Metropolis dynamics of the Lifson–Roig helix–coil model

Each residue of an infinite chain is coil (c) or helical (h). A configuration's weight has a factor 1/10 for each h that is next to a c. Each site flips at the rate min(1, new weight/old weight). Bound the generator's gap Δ in equilibrium.

All bounds are rounded outwards (lower ones down, upper ones up). The percentage width comes from the printed bounds, as does the percentage after “at least”, which is rounded down.

Minus the generator is H = Σhᵢ, where hᵢ flips site i (the dot), and is a projector times the sum g of its two rates:
context | c → h | h → c | g
cc·cc cc·ch cc·hc ch·cc ch·ch hc·cc hc·ch hc·hc | 1/10 | 1 | 11/10
cc·hh ch·hc hc·hh hh·cc hh·ch | 1 | 1 | 2
ch·hh hh·hc | 1 | 1/10 | 11/10
hh·hh | 1 | 1/100 | 101/100

Path coupling gives Δ ≥ κ if a one-site difference between two copies always heals faster, by κ, than it spreads. It spreads to a neighbour at the difference of that neighbour's two flip rates. The worst contexts, one for each net rate:
context | healing rate | spreading rates at offsets −2,−1,1,2 | net
hhhh·hhhh | 101/100 | 9/100, 99/100, 99/100, 9/100 | −23/20
ccch·hhhc | 11/10 | 9/10, 0, 99/100, 9/10 | −169/100
cchh·hhhc | 101/100 | 0, 9/10, 99/100, 9/10 | −89/50
chhh·hhhh | 101/100 | 9/10, 99/100, 99/100, 9/100 | −49/25
chhh·hhhc | 101/100 | 9/10, 99/100, 99/100, 9/10 | −277/100
So it fails.

On 2 free sites (in parentheses) between fixed ones, the slowest blocks of H are
cc(cc,ch,hc,hh)cc (and 3 more with this spectrum): [[2,−1,−1,0], [−10,11,0,−1], [−10,0,11,−1], [0,−10,−10,20]]/10, eigenvalues 0, 11/10 (×2), 11/5
cc(cc,ch,hc,hh)hc (and 3 more with this spectrum): [[2,−1,−1,0], [−10,20,0,−10], [−10,0,20,−10], [0,−10,−10,20]]/10, characteristic polynomial x(x − 2)(5x² − 21x + 13), eigenvalues 0, (21 − √181)/10, 2, (21 + √181)/10
ch(cc,ch,hc,hh)hc: [[2,−1,−1,0], [−10,20,0,−10], [−10,0,20,−10], [0,−1,−1,2]]/10, eigenvalues 0, 1/5, 2, 11/5
ch(cc,ch,hc,hh)hh (and 1 more with this spectrum): [[110,−100,−10,0], [−100,200,0,−100], [−100,0,200,−100], [0,−10,−1,11]]/100, characteristic polynomial x(x − 2)(1000x² − 3210x + 1331), eigenvalues 0, 0.489, 2, 2.72
hh(cc,ch,hc,hh)hh: [[200,−100,−100,0], [−100,200,0,−100], [−100,0,200,−100], [0,−1,−1,2]]/100, characteristic polynomial x(x − 2)(50x² − 201x + 103), eigenvalues 0, 0.603, 2, 3.42

On 3 free sites, the slowest blocks of H are
ch(ccc,cch,chc,chh,hcc,hch,hhc,hhh)hc: [[30,−10,−10,0,−10,0,0,0], [−100,210,0,−100,0,−10,0,0], [−100,0,300,−100,0,0,−100,0], [0,−100,−100,300,0,0,0,−100], [−100,0,0,0,210,−10,−100,0], [0,−100,0,0,−100,300,0,−100], [0,0,−100,0,−100,0,300,−100], [0,0,0,−10,0,−1,−10,21]]/100, eigenvalues 0, 0.185, 1.26, (51 − √481)/20, 2.30, …
ch(ccc,cch,chc,chh,hcc,hch,hhc,hhh)hh (and 1 more with this spectrum): [[120,−100,−10,0,−10,0,0,0], [−100,210,0,−100,0,−10,0,0], [−100,0,300,−100,0,0,−100,0], [0,−100,−10,210,0,0,0,−100], [−100,0,0,0,300,−100,−100,0], [0,−100,0,0,−100,300,0,−100], [0,0,−100,0,−100,0,300,−100], [0,0,0,−10,0,−1,−1,12]]/100, eigenvalues 0, 0.301, (51 − √481)/20, 1.73, 2.31, …

The transfer matrix on cc, ch, hc, hh is [[10,10,0,0], [0,0,1,1], [10,10,0,0], [0,0,1,10]]/10. From x(100x³ − 200x² + 90x + 9) = 0 its top eigenvalue is 1.147, with left vector (1, 1, 0.1467, 0.6818) and right (1, 0.1467, 1, 0.6818). Unrounded, these give P(ccc) = 0.49601, P(cch) = 0.07275, P(chc) = 0.04960, P(chh) = 0.03382, P(hcc) = 0.07275, P(hch) = 0.01067, P(hhc) = 0.03382, P(hhh) = 0.23058.

Upper bounds. A test function Σₓe^(ikx)uₓ gives Δ ≤ f/S, its Dirichlet form over its variance, per site. Below, [w] is 1 where the string w occurs and 0 elsewhere. For u = [hhh] at k = 0, f sums probability × rate × |change|² over one direction of each move that contributes: c(h→c)hh 0.0295 × 1 × 1; ch(h→c)hc 0.00377 × 1 × 1; ch(h→c)hh 0.0257 × 1/10 × 4; hh(h→c)c 0.0295 × 1 × 1; hh(h→c)hc 0.0257 × 1/10 × 4; hh(h→c)hh 0.175 × 1/100 × 9. S is the Fourier sum of the covariances at all distances, and both come from unrounded values. The best few distinct bounds from each length of string, with k the best multiple of π/2 or π/3 for each u:
u | mean | covariance at distance 0, 1, … | k | S | f | Δ ≤
[c] | 0.652 | 0.227, 0.143, 0.120 | 0 | 1.83 | 0.128 | 0.0700
[cc] | 0.569 | 0.245, 0.173, 0.109 | 0 | 1.808 | 0.2660 | 0.148
[hh] | 0.264 | 0.194, 0.161, 0.131 | 0 | 1.951 | 0.1103 | 0.0566
[ccc] | 0.496 | 0.250, 0.187, 0.131 | 0 | 1.811 | 0.4436 | 0.245
[hhh] | 0.231 | 0.177, 0.148, 0.122 | 0 | 1.81 | 0.0991 | 0.0548
[hhhh] | 0.201 | 0.161, 0.135, 0.112, 0.0929 | 0 | 1.67 | 0.0950 | 0.0569
Optimizing u on 3, 4, 5, 7, 9 sites (4, 8, 16, 64, 256 parameters, 0.7 s) gives Δ ≤ 0.0507, 0.0492, 0.0489, 0.0485, 0.0483 at k = 0.

Lower bounds. Let εₘ be the least nonzero level of m consecutive terms with the worst fixed boundary. Terms more than 2 apart commute, so their products are ≥ 0, and ‖h‖ ≤ 2. Squaring the block and adding its translates, as Knabe did, then gives Δ ≥ (mεₘ − 2² × 2)/(m − 2), which no length below makes positive. More flexibly, a semidefinite program makes Σᵢⱼhᵢhⱼ/(m − |i − j|) − γΣhᵢ/m + Y⊗1 − 1⊗Y ≥ 0 on the block, where Y acts on the excited states of m − 1 terms, within each class of strings that they connect. Over all translates Y cancels and only distant products are missing, so H² ≥ γH and Δ ≥ γ.
m | largest matrix | εₘ ≥ | that boundary | unknowns in Y | γ | seconds
3 | 8 | 0.1845 | ch…hc | 96 | 0.00666 | 0.1
4 | 16 | 0.1446 | ch…hc | 448 | 0.0312 | 0.2
5 | 32 | 0.1203 | ch…hc | 1920 | 0.0336 | 3
6 | 64 | 0.1051 | ch…hc | 7936 | 0.0356 | 102
7 | 128 | 0.0945 | ch…hc | – | not run | 0.2
8 | 256 | 0.0867 | ch…hc | – | not run | 0.6

What mattered at m = 5. Each version of that inequality is limited by a worst block state (uncertified), whose products at distance 0, 1, … add up to about the best γ, in units of its energy. With Y = 0 it has 17, 19, 28, 19, 17% of its energy on successive terms, whereas Y forces equal shares.
version | % of its energy in the leading contexts | products by distance | γ
Y = 0 | ch·hh: 13, hh·hc: 13, cc·hh: 11, hh·cc: 11, the rest: 52 | 1.554, −1.376, −0.535, 0.005, 0.0004 | none
no products beyond distance 2 | hh·hh: 38, cc·hh: 13, hh·cc: 13, hc·hh: 9, the rest: 27 | 1.4914, −1.1709, −0.3088 | 0.0117
full | hh·hh: 25, cc·hh: 23, hh·cc: 23, hc·hh: 7, the rest: 22 | 1.6232, −1.3942, −0.2011, 0.0045, 0.0011 | 0.0336

So 0.0356 ≤ Δ ≤ 0.0483, a width of 26% of the upper bound. The level ε₈ exceeds Δ by at least 79%.